The magnetization curve of a spin-½ Heisenberg strip with four sites, one pentagon and one pendant spin per cell

Each cell n ∈ ℤ has spins aₙ, bₙ, cₙ and dₙ of length ½ (ħ = 1), and

H = H₀ − h Sᶻ_total, with H₀ = Σₙ [0.5 (aₙ·bₙ + aₙ·aₙ₊₁ + bₙ·dₙ + dₙ·bₙ₊₁) + bₙ·cₙ].

Bound M, the ground state's Sᶻ per cell, for h ≥ 0.

Bounds on energies, M and h are rounded outwards (lower ones down, upper ones up). Widths come from the printed bounds.

Let e(h) be the ground-state energy per cell. At h = 1.4, the translates of

K = 0.25 a₂·b₂ + 0.25 a₃·b₃ + 0.5 a₂·a₃ + b₂·c₂ + 0.5 b₂·d₂ + 0.5 d₂·b₃ − 0.75 aᶻ₂ − 0.65 aᶻ₃ − bᶻ₂ − 0.4 bᶻ₃ − 1.4 cᶻ₂ − 1.4 dᶻ₂

add up to H. The cluster also holds d₁, which this operator leaves free but the sectors count. The lowest sectors of K begin at −2.302 for total Sᶻ = ½ (35 states), −2.302 for 3/2 (21), −2.254 for 5/2 (7) and −2.05 for 7/2 (1). So e(1.4) ≥ −2.302.

Below, L ≤ e comes in the same way from clusters of up to ten spins, with the best added operator that cancels between translates. These are separate certificates, which are not printed, and L(1.4) = −2.27843 improves on the bound from K. A matrix-product state with ⟨H₀⟩ ≤ ε and magnetization m (both rounded safely) gives e ≤ U = ε − hm, rounded up. Reversing all spins shows that M ≥ 0 for h > 0. A ground state at h is a trial state at h′, so (h′ − h)M ≤ U(h) − L(h′), and the best h′ on each side gives the last column. A cluster certificate proves M = 2 for h > 1.708.

h | ε | m | U | L | proved M
0 | −1.1333 | 0.3697 | −1.1333 | −1.165 | within ±0.68
0.2 | −1.1272 | 0.5825 | −1.2437 | −1.277 | 0.39 to 0.73
0.4 | −1.1057 | 0.6533 | −1.367 | −1.406 | 0.50 to 0.78
0.6 | −1.0551 | 0.753 | −1.5069 | −1.538 | 0.57 to 0.86
0.8 | −0.8777 | 1 | −1.6777 | −1.6784 | 0.69 to 1.01
1 | −0.8777 | 1 | −1.8777 | −1.87834 | 0.9965 to 1.0019
1.2 | −0.8777 | 1 | −2.0777 | −2.07835 | 0.9982 to 1.0037
1.4 | −0.8777 | 1 | −2.2777 | −2.27843 | 0.998 to 1.090
1.6 | −0.2762 | 1.3846 | −2.4915 | −2.4956 | 1.06 to 1.80
1.8 | 0.75 | 2 | −2.85 | −2.85 | 2

The trial energy −0.8777 − h exceeds L(0.8) by at most 0.0007 and L(1.4) by at most 0.00073, so 1 − 0.0007/(h − 0.8) ≤ M ≤ 1 + 0.00073/(1.4 − h) in between. For 0.95 ≤ h ≤ 1.25, this keeps M within 0.9953 to 1.0049, where 1 is 1/2 of saturation. The trial state at h = 0.8 has, averaged over n, ⟨aᶻₙ⟩ = 0.434, ⟨bᶻₙ⟩ = −0.242, ⟨cᶻₙ⟩ = 0.347, ⟨dᶻₙ⟩ = 0.461, ⟨aₙ·bₙ⟩ = −0.367, ⟨aₙ·aₙ₊₁⟩ = 0.167, ⟨bₙ·cₙ⟩ = −0.534, ⟨bₙ·dₙ⟩ = −0.244 and ⟨dₙ·bₙ₊₁⟩ = −0.244.

At h = 1.2, the rows 0.8 and 1.4 give (−1.6784 + 2.0777)/0.4 ≤ M ≤ (−2.0777 + 2.27843)/0.2. That interval depends on the cluster (a run of sites in the order a₁, b₁, c₁, d₁, a₂, …) as follows. The row d₁…b₃ beats the −2.302 of K on the same cluster, because K has only simple weights and no other added operator.

best of up to three clusters of each length, by the sum of both L | L(0.8) | L(1.4) | M(1.2) | width, as a part of saturation | time
a₁…b₂ | −1.718 | −2.28801 | 0.89 to 1.06 | 8.5% | 0.09 s
d₁…b₃ | −1.689 | −2.284 | 0.971 to 1.032 | 3.1% | 0.2 s
a₁…d₂ | −1.6865 | −2.2835 | 0.978 to 1.029 | 2.6% | 0.3 s
a₁…a₃ | −1.6788 | −2.2795 | 0.997 to 1.009 | 0.60% | 1 s
first table (up to 10 spins) | −1.6784 | −2.27843 | 0.9982 to 1.0037 | 0.28% | 9 s

The rounded table can't prove an exactly flat plateau, but it limits how wide one can be. A state of magnetization M has ⟨H₀⟩ ≥ L + hM for every row of the first table. To be a ground state it must lie at or below every trial energy, which is possible only between the fields listed here for chosen values of M.

M | ⟨H₀⟩ ≥ | lowest h | highest h
0 | −1.165 | 0 | (−1.1272 + 1.165)/0.5825 ≤ 0.07
1 | −0.87834 | (−0.87834 + 1.0551)/(1 − 0.753) ≥ 0.71 | (−0.2762 + 0.87834)/(1.3846 − 1) ≤ 1.57